The C5–O1 π bond order in 3-chlorofuran from density matrices under an energy cap

3-Chlorofuran, C₄H₃ClO, is the planar ring O–CH–C(Cl)–CH–CH, numbered 1 to 5 in that order, with Cl6 on C3. The ring atoms lie on a circle in the yz plane, with z pointing from its centre to O1 and numbers increasing from +z towards +y, and outside bonds are radial. It has O1–C2 = 1.34, C2–C3 = 1.38, C3–C4 = 1.43, C4–C5 = 1.37, C5–O1 = 1.34, C3–Cl6 = 1.73 and C–H = 1.09 Å. Ĥ is the Coulomb Hamiltonian of 8 π electrons (44 more are frozen) in 6 orbitals: π₁² π₂² π₃² π₄² of Hartree–Fock (RHF) in cc-pVDZ, and the 2 virtual π combinations closest to the STO-3G space. Its rounded integrals define a finite-basis problem, not the continuum one. Energies are in mEh, with totals counted from E(RHF) = −687.553 Eh. The Fock levels are π₁ −659 (60% on O1), π₂ −509 (70% on Cl6), π₃ −388 (38% on C4), π₄ −325 (37% on C2), π₅ 237 (34% on C2) and π₆ 331 (38% on C4). Percentages are uncertified weights of orbitals on atoms and, below, of vectors in excitations i → a of the RHF determinant (only the largest are listed).

ψ is the lowest of 105 ¹A′ states (in Cs), and A is the C5–O1 π bond order, ½(u†v + v†u) summed over spin, for their atomic p_x orbitals u and v. Operators are projected on these states. Atomic orbitals are the valence STO-3G functions, projected on the active orbitals and Löwdin-orthogonalized. Enclose ⟨A⟩ in ψ by semidefinite programs over the 372 elements of the one- and two-electron density matrices, given the electron number N, the spin S and an upper bound U on the energy. Bounds are rounded outwards. Widths are taken from the printed bounds; other table entries, intermediate steps and diagnostics use unrounded values.

The one-electron matrix of A has the rounded eigenvalues −0.5, 0 (×4), 0.5. Filling the unrounded ones from either end with 4 pairs gives A₋ = −1 ≤ A ≤ A₊ = 1. Shell by shell, RHF gives 2×0.2930 (π₁) + 2×0.0157 (π₂) − 2×0.1214 (π₃) + 2×0.0293 (π₄) ≈ 0.433. Every state has ⟨O†O⟩ ≥ 0 for O ~ aa (D), a†a† (Q) and a†a (G), and ⟨O†O + OO†⟩ ≥ 0 for aaa (T1) and a†aa (T2). For O ~ a†a that keep its spin and spatial symmetry, the eigenstate ψ also obeys 15 Brillouin equations ⟨[Ĥ, O]⟩ = 0 (B) and, being the lowest, stability, ⟨[O†, [Ĥ, O]]⟩ ≥ 0 (St). So ⟨A⟩ lies between the extremes of A over all density matrices that pass these tests and have ⟨Ĥ⟩ ≤ U; no gap is needed. With U = −49.86, from full CI, verified dual solutions give these intervals, whose widths are in units of 0.0174, the distance from RHF's 0.4331 to the uncertified true 0.4157:
conditions | largest block | seconds | energy ≥ | ⟨A⟩ | width
D and occupations ≤ 2 | 21 | 0.18 | −2310 | [A₋, A₊] | 110
DQ | 21 | 0.32 | −95 | [0.15, 0.66] | 29
DQG | 36 | 0.81 | −52.9 | [0.34, 0.49] | 8.6
DQG + B | 36 | 0.81 | −52.9 | [0.395, 0.437] | 2.4
DQG + T1 + T2 | 216 | 18 | −49.871 | [0.4120, 0.4195] | 0.43
DQG + T1 + T2 + B | 216 | 17 | −49.871 | [0.4146, 0.4169] | 0.13

B removes 72% of the DQG width. It cannot raise the energy bound, since the relaxed set is closed under orbital rotations. T1 and T2 take the distance from that bound to U from 3.04 to 0.011, for which a square-root law predicts a width of 0.15×√(0.011/3.04) ≈ 0.0090; it is 0.0075. Keeping occupations between 0 and 2, DQG + B gives [0.392, 0.445] without D, [0.36, 0.48] without Q and [0.29, 0.52] without G.

On states of this N and S, with the squares O†O sorted by O's spin, the DQG certificates read, with rounded multipliers, A − 0.34 ⪰ 0.0112(U − Ĥ) + squares, whose mean in ψ includes 30% from singlet G, 28% from singlet Q and 17% from triplet G; and 0.49 − A ⪰ 0.0104(U − Ĥ) + squares, whose mean in ψ includes 31% from singlet Q, 29% from singlet G and 17% from triplet Q. DQG's extreme one-electron density matrices (uncertified) differ most in:
element | of A | at the minimum | in ψ | at the maximum
π₃–π₅ | 0.169 | −0.075 | −0.013 | 0.052
π₁–π₆ | 0.156 | −0.048 | 0.0003 | 0.046
π₄–π₅ | 0.09 | −0.031 | 3×10⁻⁵ | 0.039
π₁–π₅ | 0.139 | −0.019 | 0.012 | 0.049
The minimum has |⟨[Ĥ, O]⟩| = 58 for the rotation of π₁ into π₆, and a violated doublet T2 condition, led by a†(π₄) a(π₃) a(π₅). The maximum has |⟨[Ĥ, O]⟩| = 61 for the rotation of π₃ into π₅, and a violated doublet T2 condition, led by a†(π₄) a(π₃) a(π₅).

Looser caps give these intervals, beside the extremes over genuine states under the same cap:
cap U | all ¹A′ states (uncertified) | DQG | DQG + B | DQG + B + St
none | – | [A₋, A₊] | [−0.72, 0.90] | [−0.12, 0.74]
0 (RHF) | [0.13, 0.67] | [0.12, 0.68] | [0.29, 0.51] | [0.29, 0.51]
−48.4 (CISD) | [0.369, 0.461] | [0.33, 0.50] | [0.390, 0.441] | [0.390, 0.441]
−49.86 (full CI) | [0.4140, 0.4175] | [0.34, 0.49] | [0.395, 0.437] | [0.395, 0.437]

Under the RHF and CISD caps, DQG + B gives a narrower interval than perfect knowledge of which density matrices belong to states would. With no cap, B and St leave 43% of DQG's interval, and B alone 81%. The RHF value, 0.43315, is first excluded by DQG + T1 + T2, and DQG + T1 + T2 + B proves that correlation in this space lowers ⟨A⟩ by 0.0162 to 0.0186.